The hyperfine ground state of a colour centre with 14 nuclei

A spin 1, S₁, has H = Σ A S₁·I (model values, MHz) with 6 × ¹³C (I = 1/2, A = 24), 1 × ¹³C (I = 1/2, A = 20), 3 × ¹³C (I = 1/2, A = 15), 3 × ¹³C (I = 1/2, A = 1) and 1 × ²⁹Si (I = 1/2, A = −60). Bound the lowest energy E₀.

Bounds are rounded outwards (lower ones down, upper ones up), term by term in the sums for δ. Errors come from the printed bounds.

E₀ is at least the sum of the minima of H's parts, and for spins a ≤ b a dot product lies between −a(b+1) and ab. Nucleus by nucleus, E₀ ≥ −6×24×(1/2)×(1 + 1) − 20×(1/2)×(1 + 1) − 3×15×(1/2)×(1 + 1) − 3×1×(1/2)×(1 + 1) − 60×1×(1/2) = −242.

Call the groups' total spins S₂ to S₆. A star of bonds has no sign problem, so by Perron–Frobenius the ground state has each at its largest size, K = 6×1/2 = 3 for S₂, 1/2 for S₃, 3×1/2 = 3/2 for S₄, 3×1/2 = 3/2 for S₅ and 1/2 for S₆. Lieb–Mattis gives its total spin, S = |3 + 1/2 + 3/2 + 3/2 − 1/2 − 1| = 5. The collinear state gives E₀ ≤ −1×(24×3 + 20×1/2 + 15×3/2 + 1×3/2 + 60×1/2) = −136, and group by group E₀ ≥ −24×1×(3 + 1) − 20×(1/2)×(1 + 1) − 15×1×(3/2 + 1) − 1×1×(3/2 + 1) − 60×1×(1/2) = −186.

Slice the couplings into nested layers, each with one coupling to a sum of spins S(…):
  4 S₁·S₂ ≥ −4×1×(3 + 1) = −16
  5 S₁·S(2,3) ≥ −5×1×(7/2 + 1) = −22.5
  14 S₁·S(2,3,4) ≥ −14×1×(5 + 1) = −84
  S₁·S(2,3,4,5) ≥ −1×1×(13/2 + 1) = −7.5
  −60 S₁·S₆ ≥ −60×1×(1/2) = −30
So E₀ ≥ −160.

The negative couplings give at least −30, and the positive ones can be treated better. Split S₁ into 2 spins 1/2, and minimize each alone. For spin 1/2 and A > 0 the ground state has every group up and the central spin down, mixed with single flip-flops. Its energy is −ΣAK/2 − δ, where the secular equation reads δ = Σ A²K/(2ΣAK + 2δ − A). Here 2ΣAK = 212 and A²K = 24²×3 = 1728, 20²×1/2 = 200, 15²×3/2 = 337.5, 1²×3/2 = 1.5. The right side falls with δ, so upper and lower bounds alternate, starting from half the largest A:
  δ ≤ 12 gives δ ≥ 1728/212 + 200/216 + 337.5/221 + 1.5/235 ≥ 8.15 + 0.92 + 1.52 + 0.006 = 10.596
  δ ≥ 10.596 gives δ ≤ 1728/209.192 + 200/213.192 + 337.5/218.192 + 1.5/232.192 ≤ 8.27 + 0.94 + 1.55 + 0.007 = 10.767
  δ ≤ 10.767 gives δ ≥ 1728/209.534 + 200/213.534 + 337.5/218.534 + 1.5/232.534 ≥ 8.246 + 0.936 + 1.544 + 0.006 = 10.732
  δ ≥ 10.732 gives δ ≤ 1728/209.464 + 200/213.464 + 337.5/218.464 + 1.5/232.464 ≤ 8.25 + 0.937 + 1.545 + 0.007 = 10.739
So E₀ ≥ −30 − 2×(212/4 + 10.739) = −157.478.

From above, couple spins of sizes a and b to c (a ⊗ b → c), step by step. In a coupled state Sᵢ acts as gᵢS(X) (projection theorem), with g = 1 at first. Joining X to Y adds the energy G times the product S(X)·S(Y), where G = Σ A gᵢgⱼ over the bonds between them:
  Align S(1,6) to 3/2: g = 1/3 for spin 1/2 and 2/3 for spin 1, inner bonds −60×0.5 = −30.
  Align S(2,3,4) to 5: g = 1/10 for spin 1/2, 3/10 for spin 3/2 and 3/5 for spin 3.
  S(1,6) with S(2,3,4), 3/2 ⊗ 5 → 7/2: product (15.75 − 3.75 − 30)/2 = −9, G = 24×(3/5)×(2/3) + 20×(1/10)×(2/3) + 15×(3/10)×(2/3) = 209/15, energy −125.4; g scales by (3.75 − 9)/15.75 = −1/3 and 4/3.
  S(1,2,3,4,6) with S₅, 7/2 ⊗ 3/2 → 5: product (30 − 15.75 − 3.75)/2 = 5.25, G = 1×(−2/9) = −2/9, energy −7/6.
So E₀ ≤ −30 − 125.4 − 7/6 = −4697/30, with S = 5.

Diagonalizing 43 states certifies −157.29 ≤ E₀ ≤ −157.28 MHz. Measured from the upper end, and relative to the 21.28 that it gains below the collinear state, the errors are 398% for nuclei, 135% for groups, 13% for layers, 0.93% for δ and 3.4% for the coupled state. At total Sᶻ = 5, ⟨Sᶻ⟩ ≈ −0.778 for S₁, 2.757 for S₂, 0.469 for S₃, 1.443 for S₄, 1.500 for S₅ and −0.391 for S₆.